The best order of 6 unequal inverse-square repellers in a linear harmonic trap

6 classical particles move on the x axis: 2 of kind A (charge q = 1, trap energy 0.5x² + 0.1x), 3 of kind B (charge q = 1, trap energy 0.5x² − 0.2x) and 1 of kind C (charge q = 3, trap energy 1.5x² − 1.5x). A pair at distance r adds qq′/r². Find the order in the ground state, and enclose its energy E₀.

Bounds, including the cost of other orders, are rounded outwards (lower ones down, upper ones up), and the closest rival's energy down and its slack up. Percentages come from the printed bounds.

In a fixed order each pair energy is convex in x′ − x, so it lies above its tangent at trial positions, a constant force 2qq′/r³. The particles then decouple. With G the net force on one from the others and the linear term, minimizing kx²/2 − Gx, where k = q, gives E ≥ E_trial − Σ (kx − G)²/(2k) for that whole order. Take AABBCB at −2.6, −1.6, −0.71, 0.14, 1.32, 2.7. For each later particle, a row gives the distance, the pair energy and the force on that particle.
A₁ | 1, 1, 2 | 1.89, 0.2799, 0.296 | 2.74, 0.1332, 0.097 | 3.92, 0.1952, 0.1 | 5.3, 0.0356, 0.013
A₂ | 0.89, 1.2625, 2.837 | 1.74, 0.3303, 0.38 | 2.92, 0.3518, 0.241 | 4.3, 0.0541, 0.025
B₃ | 0.85, 1.3841, 3.257 | 2.03, 0.728, 0.717 | 3.41, 0.086, 0.05
B₄ | 1.18, 2.1546, 3.652 | 2.56, 0.1526, 0.119
C₅ | 1.38, 1.5753, 2.283
particle | G | kx | slack
A₁ | −2.606 | −2.6 | 1.8×10⁻⁵
A₂ | −1.583 | −1.6 | 0.00014
B₃ | −0.691 | −0.71 | 0.00018
B₄ | 0.163 | 0.14 | 0.00026
C₅ | 3.927 | 3.96 | 0.00018
B₆ | 2.69 | 2.7 | 5.0×10⁻⁵
The rows' pair energies sum to 1.6439 + 1.9987 + 2.1981 + 2.3072 + 1.5753, and the trap adds 8.3545. The minimum for AABBCB is therefore in [18.0768, 18.0777].

trial for AABBCB | lower | upper | gap/E₀
equal spacing 1.1 from −2.85, matched to the equilibrium | 9 | 20 | 61%
equilibrium rounded to 0.1 | 17.36 | 18.10 | 4.1%
equilibrium rounded to 0.01 | 18.07681 | 18.07764 | 0.0046%
equilibrium rounded to 0.001 | 18.077473 | 18.077530 | 0.00032%

The closest rival, AABCBB, taken at −2.5, −1.5, −0.6, 0.6, 1.8, 2.8, has the unbalanced forces −0.132, −0.072, 0.167, −0.014, 0.098, 0.053, so it can't go below its energy less its slack, 18.196 − 0.032 = 18.164. Certifying all 60 orders at their equilibria, in interval arithmetic, took 0.09 s. The table has the lowest 14 and the highest two.
rank | order | spacings | E, at least
1 | AABBCB | 1.00, 0.89, 0.85, 1.18, 1.38 | 18.077526
2 | AABCBB | 1.02, 0.92, 1.20, 1.21, 1.00 | 18.191
3 | ABABCB | 1.01, 0.87, 0.85, 1.18, 1.38 | 18.340
4 | ABACBB | 1.02, 0.89, 1.21, 1.21, 1.00 | 18.462
5 | AABBBC | 0.99, 0.88, 0.82, 0.83, 1.20 | 18.592
6 | ABBACB | 1.01, 0.87, 0.83, 1.18, 1.38 | 18.593
7 | BAABCB | 0.97, 0.87, 0.85, 1.18, 1.38 | 18.636
8 | BAACBB | 0.98, 0.89, 1.21, 1.21, 1.00 | 18.762
9 | ABABBC | 1.00, 0.85, 0.83, 0.83, 1.20 | 18.851
10 | AACBBB | 1.04, 1.29, 1.14, 0.87, 0.98 | 18.880
11 | BABACB | 0.97, 0.87, 0.83, 1.18, 1.38 | 18.889
12 | ABBABC | 1.00, 0.86, 0.81, 0.83, 1.20 | 19.09
13 | BAABBC | 0.96, 0.86, 0.83, 0.83, 1.20 | 19.14
14 | BBAACB | 0.97, 0.85, 0.84, 1.18, 1.38 | 19.14
59 | CBBABA | 1.11, 0.78, 0.77, 0.83, 0.93 | 24.28
60 | CBBBAA | 1.11, 0.78, 0.78, 0.81, 0.94 | 24.53
The first equilibrium's energy is at most 18.077527. So 18.077526 ≤ E₀ ≤ 18.077527, and the ground state is AABBCB. Any other order costs at least 0.11 more, about 0.61% of E₀.